Pairing of 36 active neutrons in orbits of a spherical Nilsson potential: quasi-spin bounds

Above a frozen core, the model keeps six levels (2s1/2, 1d3/2, 0h11/2, 1f7/2, 0h9/2, 2p3/2) at ε = 0, 0.4, 1.5, 5.5, 6.8, 8.1 MeV, with room for Ω = 1, 2, 6, 4, 5, 2 time-reversed pairs. All 36 neutrons are paired (seniority 0). With p_j pairs in level j, and S₊ = Σ S_j₊ creating a pair in any state,
H = 0.8 p₂ + 3 p₃ + 11 p₄ + 13.6 p₅ + 16.2 p₆ − G S₊S₋, G = 2 MeV.
Bound the lowest energy E in this sector.

Bounds are rounded outwards (lower ones down, upper ones up), and the terms that go into them to the safe side. Gaps come from the printed numbers, unless stated otherwise.

The levels are quasi-spins 1/2, 1, 3, 2, 5/2, 1, with S_j₊S_j₋ = p_j(Ω_j − p_j + 1). The Fermi sea p = (1, 2, 6, 4, 5, 0) gives E ≤ 131.6 − 2·(1·1 + 2·1 + 6·1 + 4·1 + 5·1) = 95.6. The total quasi-spin is ≤ 10, so its Casimir gives S₊S₋ ≤ 18·3 = 54 and E ≥ 131.6 − 2·54 = 23.6. The state φ that attains 54 fills each level to 9/10, and has energy (9/10)·164 − 108 ≤ 39.6.

Cauchy–Schwarz. Here the hole ordering S₊S₋ = S₋S₊ + 16 does better. With weights w = 0.041, 0.083, 0.261, 0.211, 0.282, 0.122 of sum 1, S₋S₊ ≤ Σ S_j₋S_j₊/w_j, so H ≥ Σ f_j(p_j) − 32 with convex f_j:
f₁ = −(2/0.041)(p + 1)(1 − p), increments 48.8
f₂ = 0.8 p − (2/0.083)(p + 1)(2 − p), increments 0.8, 49.0
f₃ = 3 p − (2/0.261)(p + 1)(6 − p), increments −27.7, −12.3, 3.0, 18.3, 33.7, 49.0
f₄ = 11 p − (2/0.211)(p + 1)(4 − p), increments −8.0, 11.0, 30.0, 48.9
f₅ = 13.6 p − (2/0.282)(p + 1)(5 − p), increments −7.7, 6.5, 20.7, 34.9, 49.1
f₆ = 16.2 p − (2/0.122)(p + 1)(2 − p), increments 16.2, 49.0
The 18 smallest increments end at 49.0 (next: 49.0) and give p = (1, 1, 6, 4, 4, 2), so E ≥ 0 − 47.4 + 18 + 44 + 18.93 + 32.4 − 32 ≥ 33.93.

Hole pairs as bosons. The full levels have Σ 2ε_jΩ_j = 164, and S₊S₋ = S₋S₊ + 16. Since Ω_j − p_j ≥ S_j₋S_j₊/Ω_j, Cauchy–Schwarz shows that each of the 2 missing pairs takes away at most z, for any z > 16.2 with G Σ Ω_j/(z − 2ε_j) ≤ 1. At z = 48.99 that sum is 2·(1/48.99 + 2/48.19 + 6/45.99 + 4/37.99 + 5/35.39 + 2/32.79) < 1, so E ≥ 164 − 32 − 2·48.99 ≥ 34.02.

Two-level pieces. Write H as a sum of five pieces, each with one step of the spectrum and a share of G, so that E is at least the sum of their minima. With q pairs above level k, a piece is tridiagonal in q, for two quasi-spins that Perron–Frobenius makes maximal.
k | piece | quasi-spins | q | lowest ≥
1 | 0.8 q − 0.02 S₊S₋ | 1/2, 19/2 | 17 to 18 | 12.547
2 | 2.2 q − 0.16 S₊S₋ | 3/2, 17/2 | 15 to 17 | 24.771
3 | 8 q − 1.1 S₊S₋ | 9/2, 11/2 | 9 to 11 | 18.509
4 | 2.6 q − 0.4 S₊S₋ | 13/2, 7/2 | 5 to 7 | −5.611
5 | 2.6 q − 0.32 S₊S₋ | 9, 1 | 0 to 2 | −12.846
Piece 1 has diagonal (12.56, 13.68) and off-diagonal −0.02·(6). Shifted by −12.547, its pivots are 0.0130, 0.025 > 0.
Piece 2 has diagonal (25.32, 29.44, 34.2) and off-diagonal −0.16·(√96, √68). Shifted by −24.771, its pivots are 0.549, 0.192, 0.39 > 0.
Piece 3 has diagonal (32.4, 40.4, 52.8) and off-diagonal −1.1·(√180, √176). Shifted by −18.509, its pivots are 13.9, 6.21, 0.0078 > 0.
Summing all five, E ≥ 37.37.

Barta. No off-diagonal element of H is positive, so E is at least the least local energy Hψ/ψ of any ψ > 0. With the amplitude Π x_j^p_j on each placement of the 18 pairs, Hψ/ψ = Σ 2ε_j p_j − G[18 + (Σ p_j/x_j)(Σ (Ω_j − p_j) x_j)]. For x = 1, 0.9837, 0.9387, 0.7754, 0.7224, 0.6693, the five lowest of the 20 fillings p and the highest are
(1, 0, 6, 4, 5, 2): 162.4 − 2·(18 + 22.46002·1.9674) ≥ 38.024
(1, 2, 6, 4, 3, 2): 136.8 − 2·(18 + 21.7247·1.4448) ≥ 38.024
(0, 1, 6, 4, 5, 2): 163.2 − 2·(18 + 22.4766·1.9837) ≥ 38.026
(1, 2, 6, 4, 5, 0): 131.6 − 2·(18 + 21.505·1.3386) ≥ 38.026
(1, 2, 6, 2, 5, 2): 142 − 2·(18 + 21.91385·1.5508) ≥ 38.032
(0, 2, 6, 4, 5, 1): 147.8 − 2·(18 + 21.9991·1.6693) ≥ 38.353
So E ≥ 38.024.

The projected BCS state (S₁₊ + 0.98 S₂₊ + 0.94 S₃₊ + 0.77 S₄₊ + 0.72 S₅₊ + 0.67 S₆₊)¹⁸|0⟩/18! has a squared norm of about 0.183, the t¹⁸ coefficient of (1 + t) (1 + 0.9604 t)² (1 + 0.8836 t)⁶ (1 + 0.5929 t)⁴ (1 + 0.5184 t)⁵ (1 + 0.4489 t)². It has ⟨p⟩ ≈ 0.933, 1.86, 5.55, 3.56, 4.38, 1.72 and, from unrounded values, Σ 2ε_j⟨p_j⟩ ≤ 144.6487 and ⟨S₊S₋⟩ ≥ 53.27094, so E ≤ 144.6487 − 2·53.27094 ≤ 38.107. Barta's least and greatest local energies Hψ/ψ for a converged ψ > 0 (20 components, 20 ms) give 38.106 ≤ E ≤ 38.107, with ⟨p⟩ ≈ 0.933, 1.86, 5.55, 3.56, 4.38, 1.71. That upper bound is a gain of 57.493 MeV on the sea, which this projected state matches to these digits.

The column G = 2 gives the gap from each lower bound above to 38.107, as a share of that gain. The other two use their own gains, and retuned, unrounded bounds.
method | G = 0.5 | G = 2 | G = 8 | time
Casimir | 151% | 25% | 5.7% | <1 ms
Cauchy–Schwarz | 17% | 7.3% | 5.9% | 60 ms
bosons | 17% | 7.1% | 4.0% | 0.2 s
two-level pieces | 25% | 1.3% | 0.070% | 0.1 s
Barta | 2.9% | 0.14% | 0.0077% | 30 ms